Two-electron density-matrix bounds for BeAl⁺ at 5.6 Å, (4e, 8o)

The bond is stretched from 2.80 to 5.6 Å. H is the Coulomb Hamiltonian of 4 electrons in the 8 natural orbitals of a ¹A₁ CASSCF/cc-pVDZ solution, with 6 inner orbitals (4 a₁, 1 b₁, 1 b₂) kept full. This finite model is defined by its integrals in double precision, and its lower bounds say nothing about the continuum.

Orbitals (C2v labels):
1 (a₁): Al 3sσ
2 (a₁): Be 2sσ
3 (a₁): Be 2pσ
4 (b₁), 5 (b₂): Be 2pπ
6 (b₁), 7 (b₂): Al 3pπ
8 (a₁): Al 3pσ

The determinant Φ with occupations |22000000⟩ lies at −256.2420 hartree. E is H's lowest singlet eigenvalue, in millihartree (mEh) from there, and −E will be called the correlation energy. How closely does each positivity condition bound E, and what does it forbid?

Energy bounds are rounded outwards (lower ones down, upper ones up). The gaps and percentages that follow come from the printed numbers, and are rounded down where marked ≥.

⟨H⟩ is linear in the one- and two-electron density matrices (the moments), so its minimum under conditions that every state obeys is a lower bound, here certified in interval arithmetic. The minimizing moments are called the optimum. With annihilators a, occupations n = a†a and their total N, ⟨B†B⟩ ≥ 0 for any linear combination B of monomials aa (D), a†a† (Q) or a†a (G). For aaa (T1) or a†aa (T2), the three-electron terms cancel in ⟨B†B + BB†⟩ ≥ 0. The moments are spin-invariant, and obey the sum rules ⟨X(N − 4)⟩ = ⟨XS_z⟩ = 0 for X = 1 or a†a. So the 4 electrons form 3 singlet and 3 triplet pairs, and the 12 holes 21 and 45. The 352 distinct moments fill blocks of these sizes.
operators | A₁ | A₂ | B₁ | B₂
D, Q, spin 0 | 16 | 4 | 8 | 8
D, Q, spin 1 | 8 | 4 | 8 | 8
G, spin 0 | 24 | 8 | 16 | 16
G, spin 1 | 24 | 8 | 16 | 16
T1, spin 1/2 | 52 | 32 | 42 | 42
T1, spin 3/2 | 12 | 16 | 14 | 14
T2, spin 1/2 | 160 | 96 | 128 | 128
T2, spin 3/2 | 64 | 48 | 56 | 56

H couples Φ by V = 76 mEh to a function with occupations |20200000⟩ that lies Δ = 314 above it, so those two alone reach about Δ/2 − √(V² + Δ²/4) = −17. Full CI (104 ¹A₁ functions) gives a state Ψ with the leading weights |22000000⟩ 0.850, |20200000⟩ 0.031, |20020000⟩ 0.029, |20002000⟩ 0.029, |02000200⟩ 0.018, |02000020⟩ 0.018 and occupations 1.880, 1.808, 0.067, 0.063, 0.063, 0.040, 0.040, 0.040. Ψ proves E ≤ −80.3430 and is numerically exact, so a lower bound's gap to that is its own slack. Among cheaper upper bounds, CISD (35 functions) gives −74.9 and CISDT (71 functions) gives −74.9.

In the ladder, Pauli caps each spin orbital at one electron. An eigenvalue is the least value of a condition's mean square over B with coefficients of norm 1, and the last column has those below −10⁻⁵ of the next two conditions, at each optimum.
conditions | E ≥ | gap | gap over −E | seconds | eigenvalues
D | −535 | 454.657 | 566% | 0.04 | Q −1.0, G −2.0
D+Pauli | −535 | 454.657 | 566% | 0.04 | Q −1.0, G −2.0
DQ | −177.3 | 96.957 | 121% | 0.06 | G −1.0, T1 −0.25
DG | −81.716 | 1.373 | 1.7% | 0.1 | Q −0.0091, T1 −0.0091
DQG | −81.716 | 1.373 | 1.7% | 0.1 | T1 −0.0059, T2 −0.0077
DQG+T1 | −81.199 | 0.856 | 1.1% | 0.3 | T2 −0.0068
DQG+T2 | −80.3439 | 0.0009 | 0.0011% | 1.7 | –
DQG+T1+T2 | −80.3439 | 0.0009 | 0.0011% | 1.8 | –

The D+Pauli optimum violates Q, for example on orbital 1 [Al 3sσ]. For B = a†₁↑a†₁↓, B†B = (1−n₁↑)(1−n₁↓) = 1 − n₁↑ − n₁↓ + n₁↑n₁↓ has the mean 0.060 in Ψ, but −0.990 in that optimum. In all, Q closes 79% of the D+Pauli gap. Imposing this inequality alone gives E ≥ −319, or 60% of the gain from Q.

The DQ optimum violates G, for example on orbitals 1 [Al 3sσ] and 2 [Be 2sσ]. For B = a†₁↑a₂↓, B†B = (1−n₁↑)n₂↓ = n₂↓ − n₁↑n₂↓ has the mean 0.054 in Ψ, but −0.496 in that optimum. In all, G closes 99% of the DQ gap. Imposing this inequality alone gives E ≥ −175.4, or 2.0% of the gain from G. All of G on these 2 orbitals gives E ≥ −174.1, or 3.3% of that gain.

Q adds next to nothing to DG.

The DQG optimum violates T1, for example on orbitals 2 [Be 2sσ], 3 [Be 2pσ] and 4, 5 [Be 2pπ]. Take B₁ = a₄↓a₄↑a₃↑, B₂ = a₅↓a₅↑a₃↑ and B₃ = a₃↑a₂↓a₂↑ (braces are anticommutators).
rounded mean of | Ψ | DQG
{B₁†, B₁} = n₃↑n₄↑n₄↓ + (1−n₃↑)(1−n₄↑)(1−n₄↓) = 1 − n₃↑ − n₄↑ − n₄↓ + n₃↑n₄↑ + n₃↑n₄↓ + n₄↑n₄↓ | 0.935 | 0.938
{B₂†, B₂} = n₃↑n₅↑n₅↓ + (1−n₃↑)(1−n₅↑)(1−n₅↓) | 0.935 | 0.938
{B₃†, B₃} = n₂↑n₂↓n₃↑ + (1−n₂↑)(1−n₂↓)(1−n₃↑) | 0.063 | 0.048
{B₁†, B₂} = [n₃↑ + (1−n₃↑)]a†₄↑a†₄↓a₅↓a₅↑ = a†₄↑a†₄↓a₅↓a₅↑ | 0.031 | 0.030
{B₁†, B₃} = [n₃↑ + (1−n₃↑)]a†₄↑a†₄↓a₂↓a₂↑ = a†₄↑a†₄↓a₂↓a₂↑ | −0.168 | −0.161
{B₂†, B₃} = [n₃↑ + (1−n₃↑)]a†₅↑a†₅↓a₂↓a₂↑ = a†₅↑a†₅↓a₂↓a₂↑ | −0.168 | −0.161
For B = B₁ + B₂ + 6B₃, the last column gives ⟨B†B + BB†⟩ = 0.938 + 0.938 + 36×0.048 + 2×0.030 − 12×0.161 − 12×0.161 = −0.200, against 0.168 in Ψ. In all, T1 closes 38% of the DQG gap. Imposing this 3×3 block alone gives E ≥ −81.367, or 68% of the gain from T1. All of T1 on these 4 orbitals gives E ≥ −81.363, or 68% of that gain.

The DQG optimum violates T2, for example on orbitals 2 [Be 2sσ], 6 [Al 3pπ] and 8 [Al 3pσ]. Take B₁ = a†₈↓a₆↑a₂↑ and B₂ = a†₆↓a₈↑a₂↑.
rounded mean of | Ψ | DQG
{B₁†, B₁} = n₂↑n₆↑(1−n₈↓) + (1−n₂↑)(1−n₆↑)n₈↓ = n₈↓ + n₂↑n₆↑ − n₂↑n₈↓ − n₆↑n₈↓ | 0.020 | 0.017
{B₂†, B₂} = n₂↑(1−n₆↓)n₈↑ + (1−n₂↑)n₆↓(1−n₈↑) | 0.020 | 0.015
{B₁†, B₂} = −[n₂↑ + (1−n₂↑)]a†₆↑a†₆↓a₈↓a₈↑ = −a†₆↑a†₆↓a₈↓a₈↑ | −0.020 | −0.021
In the last column the cross term's size exceeds the Cauchy–Schwarz limit √(0.017×0.015) = 0.016. For B = B₁ + B₂, ⟨B†B + BB†⟩ = 0.017 + 0.015 − 2×0.021 = −0.010, against 0.000 in Ψ. In all, T2 closes 99.9% of the DQG gap. Imposing this 2×2 block alone gives E ≥ −81.347, or 27% of the gain from T2. All of T2 on these 3 orbitals gives E ≥ −81.123, or 43% of that gain.

T2 closes 99.9% of the DQG+T1 gap. Its eigenvalue −0.0068 at that optimum belongs to B = 0.46 n₂↓a₂↑ − 0.33 n₄↓a₂↑ − 0.33 n₅↓a₂↑ − 0.32 n₄↑a₂↑ − 0.32 n₅↑a₂↑ + …

The optima's moments, here and above, are uncertified. In this selection, n with no arrow counts both spins.
rounded mean of | Ψ | DQG+T1+T2 | DQG+T1 | DQG | DQ
n₁ | 1.880 | 1.880 | 1.878 | 1.880 | 1.000
n₂ | 1.808 | 1.808 | 1.795 | 1.786 | 1.000
n₃ | 0.067 | 0.067 | 0.065 | 0.064 | 0.504
n₄, n₅ | 0.063 | 0.063 | 0.064 | 0.060 | 0.248
n₆, n₇ | 0.040 | 0.040 | 0.045 | 0.050 | 0.250
n₈ | 0.040 | 0.040 | 0.045 | 0.051 | 0.501
a†₃↑a†₃↓a₂↓a₂↑ | −0.173 | −0.173 | −0.170 | −0.166 | 0.002
a†₄↑a†₄↓a₂↓a₂↑ | −0.168 | −0.168 | −0.168 | −0.161 | 0.000
a†₆↑a†₆↓a₁↓a₁↑ | −0.137 | −0.137 | −0.140 | −0.141 | 0.000

So −80.3439 ≤ E ≤ −80.3430. CISD provably holds at least 74.9/81.716 ≥ 91.6% of the correlation energy by DQG, and 74.9/80.3439 ≥ 93.2% by DQG+T1+T2.